Three proposed lower bounds for masses 2, 1 and ∞ and charges −1, −1 and 8

In the 3D continuum (ħ = 1), three particles with masses 2, 1 and ∞ and charges −1, −1 and 8 have
H = p₁²/4 + p₂²/2 + 1/r₁₂ − 8/r₁₃ − 8/r₂₃.
E is the bottom of the spectrum, with particle 3 fixed.
Test these claims.
(a) The exact ground state has ⟨1/r₁₂⟩ ≥ 1/(⟨r₁₃⟩ + ⟨r₂₃⟩), and 1s orbitals have ⟨r⟩ = 3/32 and 3/16, so E ≥ −96 + 1/(3/32 + 3/16).
(b) In the bare ground state ⟨r₁₂⟩ = 185/864, so Cauchy–Schwarz bounds 1/r₁₂ by 1/(185/864) times its projector, and E ≥ −96 + 1/(185/864).
(c) In exp(−16r₁₃ − 8r₂₃), H has a mean of −89.4815 and a variance of 31.65. Free particles have energy 0, so by Temple's inequality E ≥ −89.4815 − 31.65/89.4815.

Final and intermediate bounds are rounded outwards (lower ones down, upper ones up) unless marked otherwise, with their coefficients rounded in the safe direction and a claim's variance up. Gaps come from the printed bounds.

1. A trial state. Any state's mean energy bounds E from above. Put r₁₂ = x + y, r₁₃ = x + z, r₂₃ = y + z, with volume r₁₂r₁₃r₂₃ dx dy dz. For the weight exp(−αx − βy − γz), let Π = αβγ. In units of 1/Π³, the overlap (the integral of 1) is 2(α + β + γ)(αβ + αγ + βγ) − 4Π, and the integral of 1/r₁₂ is 2α²β² + (α + β + γ)Π. By parts, ψ = e^(−F) has ⟨p²⟩ = ⟨∇²F⟩/2. Take ψ = exp(−13r₁₃/2 − 3r₂₃).
ψ² has (α, β, γ) = (13, 6, 19), Π = 1482 and overlap 2·38·439 − 4·1482 = 27436. 1/r₁₂ gives 2·78² + 56316 = 68484, 1/r₁₃ gives 2·247² + 56316 = 178334 and 1/r₂₃ gives 2·114² + 56316 = 82308.
Then p₁² gives (13/2)·178334 = 1159171 and p₂² gives 3·82308 = 246924. The kinetic energy is (1/4)·1159171 + (1/2)·246924 = 1653019/4 and the net attraction is −68484 + 8·178334 + 8·82308 = 2016652.
Multiplying the exponents by λ gives ⟨H⟩ ≤ 15.063λ² − 73.503λ. At λ ≈ 2.440, E ≤ −73.503²/(4·15.063) ≤ −89.66.

2. A bound that holds. Without 1/r₁₂ the ground state is exp(−16r₁₃ − 8r₂₃), at −64 − 32 = −96, and the next level is 24 higher. The bare ground state has ⟨r₁₂⟩ = 3/32 + 3/16 − (3·16² + 7·16·8 + 3·8²)/(2·24³) = 185/864, so by Cauchy–Schwarz 1/r₁₂ is at least 1/(185/864) times its projector. That lifts this one state and leaves the next level where it is.
E ≥ −96 + min(1/(185/864), 24) = −16896/185 ≥ −91.33.

3. The claims.
(a) comes to −92.44 (rounded up). That's true, as E ≥ −91.33, but the argument fails. Those radii belong to the bare orbitals, and nothing here bounds the exact state's.
(b) comes to −91.33 (rounded down), and is sound. States orthogonal to the bare one get no repulsion from the projector, and start 24 higher, which is at least 1/(185/864) ≈ 4.670.
(c) comes to about −89.84, which the bounds here don't decide. The argument fails. Temple needs the rest of the spectrum to lie above 0, but a continuum already starts at −64.

Result: −91.33 ≤ E ≤ −89.66. Relative to the trial state's total binding, 89.66, the gaps are 1.9% (Bazley) and 1.9% (claim (b)).